Pairing of 18 active electrons in shells of a circular disc: quasi-spin bounds

Above seven frozen levels, the model keeps seven levels at ε = 0, 0.4, 0.6, 2.4, 2.8, 3.2, 5.1 (in model units), with room for Ω = 2, 1, 2, 2, 2, 2, 2 time-reversed pairs. All 18 electrons are paired (seniority 0). With p_j pairs in level j, and S₊ = Σ S_j₊ creating a pair in any state,
H = 0.8 p₂ + 1.2 p₃ + 4.8 p₄ + 5.6 p₅ + 6.4 p₆ + 10.2 p₇ − G S₊S₋, G = 0.4.
Bound the lowest energy E in this sector.

Bounds are rounded outwards (lower ones down, upper ones up), and the terms that go into them to the safe side. Gaps come from the printed numbers, unless stated otherwise.

The levels are quasi-spins 1, 1/2, 1, 1, 1, 1, 1, with S_j₊S_j₋ = p_j(Ω_j − p_j + 1). The Fermi sea p = (2, 1, 2, 2, 2, 0, 0) gives E ≤ 24 − 0.4·(2·1 + 1·1 + 2·1 + 2·1 + 2·1) = 20.4. The total quasi-spin is ≤ 13/2, so its Casimir gives S₊S₋ ≤ 9·5 = 45 and E ≥ 24 − 0.4·45 = 6. The state φ that attains 45 fills each level to 9/13, and has energy (9/13)·57.2 − 18 ≤ 21.60.

Pair vibrations (RPA). Close the lowest six levels, with eleven pairs and energy 36.8. Let b = S_j₋/√Ω_j above and S_j₊/√Ω_j below. Then b†b is at most the number of excitations and [b, b†] ≤ 1, so Bogoliubov's sum of squares for true bosons, if stable, still bounds H from below. Give the bosons the coupling 0.21, and bound the other 0.19 of G by the Casimir. The modes solve
2/z + 1/(z − 0.8) + 2/(z − 1.2) + 2/(z − 4.8) + 2/(z − 5.6) + 2/(z − 6.4) + 2/(10.2 − z) = 1/0.21.
At z = 7.66 the left side is at most 0.2611 + 0.1458 + 0.3096 + 0.6994 + 0.9709 + 1.5874 + 0.7875 < 1/0.21, so this chemical potential is stable, and the roots below that are ≤ 0.213, 0.898, 1.718, 5.042, 5.939 and 7.66. Their shifts from the closed levels give the zero-point energy, and the two missing pairs count at the chemical potential, so E ≥ 36.8 − 2·7.66 − (0.213 − 0) − (0.898 − 0.8) − (1.718 − 1.2) − (5.042 − 4.8) − (5.939 − 5.6) − (7.66 − 6.4) − 0.19·45 ≥ 10.26.

Cauchy–Schwarz. Here the hole ordering S₊S₋ = S₋S₊ + 5 does better. With weights w = 0.079, 0.043, 0.09, 0.151, 0.178, 0.216, 0.243 of sum 1, S₋S₊ ≤ Σ S_j₋S_j₊/w_j, so H ≥ Σ f_j(p_j) − 2 with convex f_j:
f₁ = −(0.4/0.079)(p + 1)(2 − p), increments 0, 10.13
f₂ = 0.8 p − (0.4/0.043)(p + 1)(1 − p), increments 10.10
f₃ = 1.2 p − (0.4/0.09)(p + 1)(2 − p), increments 1.20, 10.09
f₄ = 4.8 p − (0.4/0.151)(p + 1)(2 − p), increments 4.80, 10.10
f₅ = 5.6 p − (0.4/0.178)(p + 1)(2 − p), increments 5.60, 10.09
f₆ = 6.4 p − (0.4/0.216)(p + 1)(2 − p), increments 6.40, 10.10
f₇ = 10.2 p − (0.4/0.243)(p + 1)(2 − p), increments 10.20, 13.49
The 9 smallest increments end at 10.10 (next: 10.10) and give p = (1, 1, 2, 2, 2, 1, 0), so E ≥ −10.127 + 0.8 + 2.4 + 9.6 + 11.2 + 2.696 − 3.293 − 2 ≥ 11.27.

Two-level pieces. Write H as a sum of six pieces, each with one step of the spectrum and a share of G, so that E is at least the sum of their minima. With q pairs above level k, a piece is tridiagonal in q, for two quasi-spins that Perron–Frobenius makes maximal.
k | piece | quasi-spins | q | lowest ≥
1 | 0.8 q − 0.004 S₊S₋ | 1, 11/2 | 7 to 9 | 5.450
2 | 0.4 q − 0.004 S₊S₋ | 3/2, 5 | 6 to 9 | 2.264
3 | 3.6 q − 0.14 S₊S₋ | 5/2, 4 | 4 to 8 | 10.319
4 | 0.8 q − 0.048 S₊S₋ | 7/2, 3 | 2 to 6 | 0.437
5 | 0.8 q − 0.06 S₊S₋ | 9/2, 2 | 0 to 4 | −1.086
6 | 3.8 q − 0.144 S₊S₋ | 11/2, 1 | 0 to 2 | −4.266
Piece 1 has diagonal (5.452, 6.264, 7.092) and off-diagonal −0.004·(8, √54). Shifted by −5.450, its pivots are 0.00200, 0.302, 1.6 > 0.
Piece 2 has diagonal (2.268, 2.672, 3.092, 3.528) and off-diagonal −0.004·(√84, √96, √54). Shifted by −2.264, its pivots are 0.00400, 0.0720, 0.807, 1.3 > 0.
Piece 6 has diagonal (−3.888, −1.096, 2.272) and off-diagonal −0.144·(√54, 8). Shifted by 4.266, its pivots are 0.378, 0.208, 0.15 > 0.
Summing all six, E ≥ 13.11.

Barta. No off-diagonal element of H is positive, so E is at least the least local energy Hψ/ψ of any ψ > 0. With the amplitude Π x_j^p_j on each placement of the 9 pairs, Hψ/ψ = Σ 2ε_j p_j − G[9 + (Σ p_j/x_j)(Σ (Ω_j − p_j) x_j)]. For x = 1, 0.92, 0.89, 0.59, 0.49, 0.39, 0.19, the five lowest of the 140 fillings p and the highest are
(2, 1, 2, 2, 2, 0, 0): 24 − 0.4·(9 + 12.806·1.16) ≥ 14.45
(2, 1, 2, 2, 0, 2, 0): 25.6 − 0.4·(9 + 13.853·1.36) ≥ 14.46
(2, 1, 2, 2, 1, 1, 0): 24.8 − 0.4·(9 + 13.329·1.26) ≥ 14.48
(2, 1, 2, 1, 1, 2, 0): 26.4 − 0.4·(9 + 14.199·1.46) ≥ 14.50
(2, 1, 2, 0, 2, 2, 0): 27.2 − 0.4·(9 + 14.544·1.56) ≥ 14.52
(0, 1, 2, 2, 2, 2, 0): 36.8 − 0.4·(9 + 15.934·2.38) ≥ 18.03
So E ≥ 14.45.

The projected BCS state (S₁₊ + 0.91 S₂₊ + 0.86 S₃₊ + 0.47 S₄₊ + 0.39 S₅₊ + 0.32 S₆₊ + 0.14 S₇₊)⁹|0⟩/9! has a squared norm of about 0.00772, the t⁹ coefficient of (1 + t)² (1 + 0.8281 t) (1 + 0.7396 t)² (1 + 0.2209 t)² (1 + 0.1521 t)² (1 + 0.1024 t)² (1 + 0.0196 t)². It has ⟨p⟩ ≈ 1.88, 0.928, 1.84, 1.52, 1.35, 1.14, 0.346 and, from unrounded values, Σ 2ε_j⟨p_j⟩ ≤ 28.6182 and ⟨S₊S₋⟩ ≥ 33.0305, so E ≤ 28.6182 − 0.4·33.0305 ≤ 15.406. Barta's least and greatest local energies Hψ/ψ for a converged ψ > 0 (140 components, 30 ms) give 15.387 ≤ E ≤ 15.388, with ⟨p⟩ ≈ 1.88, 0.929, 1.84, 1.53, 1.36, 1.13, 0.337. That upper bound is a gain of 5.012 on the sea, of which this projected state misses 0.36%.

The column G = 0.4 gives the gap from each lower bound above to 15.388, as a share of that gain. The other two use their own gains, and retuned, unrounded bounds.
method | G = 0.1 | G = 0.4 | G = 1.6 | time
Casimir | 1663% | 187% | 32% | <1 ms
bosons | 358% | 102% | 22% | 0.2 s
Cauchy–Schwarz | 432% | 82% | 45% | 60 ms
two-level pieces | 396% | 45% | 2.4% | 0.2 s
Barta | 116% | 19% | 1.0% | 50 ms